Sums of squares for the gap of a 5-state chain with a matrix-product ground state

On an infinite chain with the states |0⟩, |1⟩, |2⟩, |3⟩, |4⟩, Ω has amplitudes ⋯A(s₁)A(s₂)⋯, where
A(0) = [[1,0,−1], [0,−1,0], [1,0,−1]]
A(1) = [[1,0,1], [0,0,0], [−1,0,1]]
A(2) = [[0,1,0], [−1,0,1], [0,−1,0]]
A(3) = [[0,1,0], [0,0,−1], [0,0,0]]
A(4) = [[0,1,0], [1,0,1], [0,1,0]]
In H = Σhᵢ, each h projects 2 adjacent sites on the kernel of their density matrix in Ω. Bound the bulk gap Δ.

All bounds are rounded outwards (lower ones down, upper ones up). The percentage width comes from the printed bounds.

The entries of A(s₁)A(s₂) give the 2-site states that occur in Ω:
(1,1): 2|01⟩ + 2|10⟩ − |22⟩ + |24⟩ − |32⟩ + |34⟩ − |42⟩ + |44⟩
(1,2): 2|02⟩ + |03⟩ + |13⟩ + 2|14⟩ − |20⟩ − |30⟩ − |40⟩
(1,3): −2|10⟩ + 2|11⟩ + |22⟩ − |23⟩ + |24⟩ + |32⟩ − |33⟩ + |34⟩ + |42⟩ − |43⟩ + |44⟩
(2,1): |02⟩ − |04⟩ − 2|21⟩ − |30⟩ + |31⟩ + 2|40⟩
(2,2): |00⟩ − 2|22⟩ − |23⟩ + |32⟩ − |34⟩ + |43⟩ + 2|44⟩
(2,3): −|02⟩ + |03⟩ − |04⟩ + |30⟩ − |31⟩ − 2|40⟩ + 2|41⟩
(3,1): 2|01⟩ − 2|11⟩ + |22⟩ − |24⟩ − |42⟩ + |44⟩
(3,2): 2|02⟩ + |03⟩ − 2|12⟩ − |13⟩ + |20⟩ − |40⟩
(3,3): −|22⟩ + |23⟩ − |24⟩ + |42⟩ − |43⟩ + |44⟩
They span 9 of 25 dimensions. Products of length 2 span all 3×3 matrices and 3 sites have exactly 9 zero-energy states. So on any longer stretch those differ only by their end indices, and Ω is the infinite chain's only one. The range of h, split into the parts P that it does not mix, is the orthogonal complement, spanned by these vectors:
P₁: |11⟩ − |24⟩ − |42⟩; |01⟩ − |10⟩ − |22⟩ − |44⟩; |23⟩ + |32⟩ + |34⟩ + |43⟩; |23⟩ + |24⟩ + |32⟩ − |34⟩ − |42⟩ − |43⟩; |32⟩ + 2|33⟩ + |34⟩; 2|00⟩ + |10⟩ + |22⟩ + |42⟩; |01⟩ − |10⟩ + |11⟩ + |23⟩ − |32⟩ − |34⟩ + |43⟩; |01⟩ + |10⟩ + 2|32⟩ + |42⟩ − |44⟩
P₂: |13⟩ + |20⟩; |04⟩ − |21⟩ − |31⟩; |04⟩ + |31⟩ + |41⟩; |02⟩ + |12⟩ − |14⟩ − |31⟩; |12⟩ − |13⟩ − |21⟩ − |40⟩ − |41⟩; |14⟩ + |20⟩ + |21⟩ + |40⟩ + |41⟩; |02⟩ + |12⟩ + 2|30⟩ + |31⟩; 2|03⟩ + |12⟩ − |14⟩ − |41⟩

The transfer map E(X) = ΣA(s)XA(s)ᵀ is [[2,0,3,0,2], [0,0,0,−2,2], [2,0,1,0,3], [0,−2,0,0,2], [2,−2,2,−2,2]] on X₁₁,X₁₃,X₂₂,X₃₁,X₃₃ and [[−1,0,1,1], [0,−1,1,1], [2,−1,1,0], [−1,2,0,1]] on X₁₂,X₂₁,X₂₃,X₃₂. From (x + 1)²(x − 1)(x − 2)(x − 6)(x² + 2x + 6)(x² − 3) = 0 its top eigenvalue is λ = 6, with left eigenvector L = [[4,0,−1], [0,4,0], [−1,0,4]] and right R = [[38,0,7], [0,32,0], [7,0,28]]. The next in modulus is 2.45e^(±0.63πi), so the correlation length is 1.12.

One site has density matrix [[220,−63,0,0,0], [−63,274,0,0,0], [0,0,264,38,−20], [0,0,38,120,−22], [0,0,−20,−22,256]]/1134. A single mode Σₓe^(ikx)(Oₓ − ⟨O⟩)Ω is orthogonal to Ω, so Δ is at most its energy f/S, where f and S are the Fourier sums over all x of ⟨O₀†HOₓ⟩ and of the connected Cₓ = ⟨O₀†Oₓ⟩. Cₓ and S come from unrounded values. The 9 best distinct bounds from the |s⟩⟨t|, with k the best multiple of π/2 or π/3 for each O:
O | ⟨O⟩ | C₀, C₁, C₂ | f | k | S | Δ ≤
|0⟩⟨0| | 110/567 | 0.156, −0.0282, 0.00371 | 0.1940 − 0.01356 cos k | π | 0.2088 | 0.995
|1⟩⟨0| | −1/18 | 433/2268, 55/2268, −1/324 | 0.222 + 0.0241 cos k | 0 | 0.241 | 1.03
|2⟩⟨0| | 0 | 110/567, 0, 8/1701 | 0.219 + 0.00842 cos k | π | 0.205 | 1.03
|2⟩⟨1| | 0 | 137/567, 0, 65/10206 | 0.269 − 0.0124 cos k | 0 | 0.255 | 1.01
|2⟩⟨2| | 44/189 | 0.179, 0.0216, −0.00922 | 0.206 + 0.0332 cos k | π/2 | 0.198 | 1.05
|2⟩⟨3| | 19/567 | 0.105, −0.0182, −0.00270 | 0.10547 − 0.020121 cos k | 2π/3 | 0.12913 | 0.895
|4⟩⟨1| | 0 | 137/567, 0, 20/1701 | 0.2925 − 0.01806 cos k | 0 | 0.2659 | 1.04
|4⟩⟨2| | −10/567 | 0.232, −0.000311, 0.00645 | 0.270 − 0.00822 cos k | 0 | 0.254 | 1.04
|4⟩⟨3| | −11/567 | 0.105, −0.0175, 0.00412 | 0.1021 − 0.02257 cos k | π | 0.1504 | 0.829
Optimizing a plane wave of one tensor B that replaces the A's on 1, 2, 3 sites (36, 180, 900 parameters, 6 s) gives Δ ≤ 0.207, 0.182, 0.179 at k = 31π/48, 5π/8, 5π/8.

Lower bounds. Let εₘ be the least nonzero level of m consecutive terms with open ends. Terms more than 1 apart commute, so their products are ≥ 0, and ‖h‖ ≤ 1. Squaring the block and adding its translates, as Knabe did, then gives Δ ≥ (mεₘ − 1)/(m − 1), which no length below makes positive. More flexibly, a semidefinite program makes Σᵢⱼhᵢhⱼ/(m − |i − j|) − γΣhᵢ/m + Y⊗1 − 1⊗Y ≥ 0 on the block, where Y acts on the excited states of m − 1 terms, within each class of strings that they connect. Over all translates Y cancels and only distant products are missing, so H² ≥ γH and Δ ≥ γ.
m | largest matrix | εₘ ≥ | unknowns in Y | γ | seconds
2 | 63 | 0.1397 | 72 | fails (≈ −0.34) | 0.07
3 | 313 | 0.1610 | 3423 | 0.127 | 13

What mattered at m = 3. Each version of that inequality is limited by a worst block state (uncertified), whose products at distance 0, 1, … add up to about the best γ, in units of its energy. With Y = 0 it has 25, 54, 21% of its energy on successive terms, whereas Y forces equal shares.
version | % of its energy in the leading parts of h | products by distance | γ
Y = 0 | P₂: 54, P₁: 46 | 1.000, −1.281, 0.090 | none
no products beyond distance 1 | P₁: 52, P₂: 48 | 1.000, −1.106 | none
full | P₁: 54, P₂: 46 | 1.000, −0.957, 0.085 | 0.127
The best trial state puts 56, 44% of its energy in P₁, P₂.

So 0.127 ≤ Δ ≤ 0.179, a width of 29% of the upper bound. A ring of 6 sites has gap 0.183 (uncertified), but these bounds are for the infinite chain.